The second S° level of four bosons on a centre of charge 13, from its neighbours in Z

Four identical spinless bosons of unit mass and charge −1 move around a fixed charge Z = 13. In the continuum and in atomic units, H = Σᵢ(pᵢ²/2 − 13/rᵢ) + Σᵢ<ⱼ 1/rᵢⱼ. The sector S° has L = 0 and odd parity, with multiplets at E₁ ≤ E₂ ≤ …. Separate calculations give lower bounds on Y = E₁ + E₂ for two other values of the attracting charge Z, and for each two orthonormal trial states whose sums have kinetic energy at most T, ⟨Σ1/rᵢ⟩ at least A and repulsion at most B:
Z | Y ≥ | T | A | B
10 | −131.0241 | 130.9835 | 27.2310 | 10.3431
18 | −440.0388 | 439.9398 | 50.0083 | 20.2698
For Z = 13 it's also known that −112.9332 ≤ E₁ ≤ −112.8542.
What do these prove about E₂ at Z = 13, with no new integrals?

Bounds are rounded outwards (lower ones down, upper ones up), with square roots rounded up, and Y/Z² and the level without repulsion down. Gaps come from the printed bounds.

E₂ isn't a minimum over states, but by Ky Fan's principle Y is a minimum over orthonormal pairs (in one component of each multiplet), so each row gives an upper bound T − 13A + B. Shrinking all lengths by s makes that s²T − s(13A − B), whose least value is −(13A − B)²/(4T).
From Z = 10: 13A − B = 343.6599, so Y ≤ −212.6764 as it stands, and Y ≤ −225.4141 at s ≈ 1.3118.
From Z = 18: 13A − B = 629.8381, so Y ≤ −189.8983 as it stands, and Y ≤ −225.4263 at s ≈ 0.7158.

Without repulsion the sector begins with 1s2p3p4p and 1s2p3d4d at −120.2952, so Y ≥ −(205/144)Z² ≥ −240.5903. Gaps below are measured from −225.4263, relative to the 15.1640 between these two.

1. In lengths 1/Z, H/Z² has a unit attracting charge and a positive repulsion of strength 1/Z. So Y/Z² can only rise as Z falls, and Y ≥ (13/18)² × (−440.0388) ≥ −229.5265, a gap of 27%.
2. A minimum of linear functions of Z is concave, and lies above its chords. As 13 = (5/8)·10 + (3/8)·18, Y ≥ (5/8)(−131.0241) + (3/8)(−440.0388) ≥ −246.9047, a gap of 142%. Even −(205/144)Z² alone would lose (205/144) × 3 × 5 = 21.4 to this chord, against the 21.5 lost here.
3. Likewise Y/Z² is concave in 1/Z. As 1/13 = (25/52)/10 + (27/52)/18, Y ≥ 169[(25/52)(−1.3102410) + (27/52)(−1.3581445)] ≥ −225.6343, a gap of 1.4%.
4. By the dilation above, √(−Y) is a maximum of the linear functions (ZA − B)/(2√T), so it's convex in Z. Then √(−Y) ≤ (5/8) × 11.446576 + (3/8) × 20.977102, and Y ≥ −225.6162, a gap of 1.3%.
5. Its slope never exceeds the limit √(205/144), so Z = 10 alone gives √(−Y) ≤ 11.446576 + 3 × 1.193152, and Y ≥ −225.7817, a gap of 2.3%.

Thus −225.6162 ≤ Y ≤ −225.4263, by step 4. Subtracting the opposite bounds on E₁ gives −112.7620 ≤ E₂ ≤ −112.4931, and E₂ − E₁ ≥ 0.0922. Uncertified, an interpolation of separate variational energies at Z = 4, 6, 10 and 18 gives Y ≈ −225.4894, and step 4 with those energies as inputs gives −225.5570. So of the gap of 0.1899, about 0.0631 is in the borrowed trial states, 0.0676 in the chord and 0.0592 in the given lower bounds.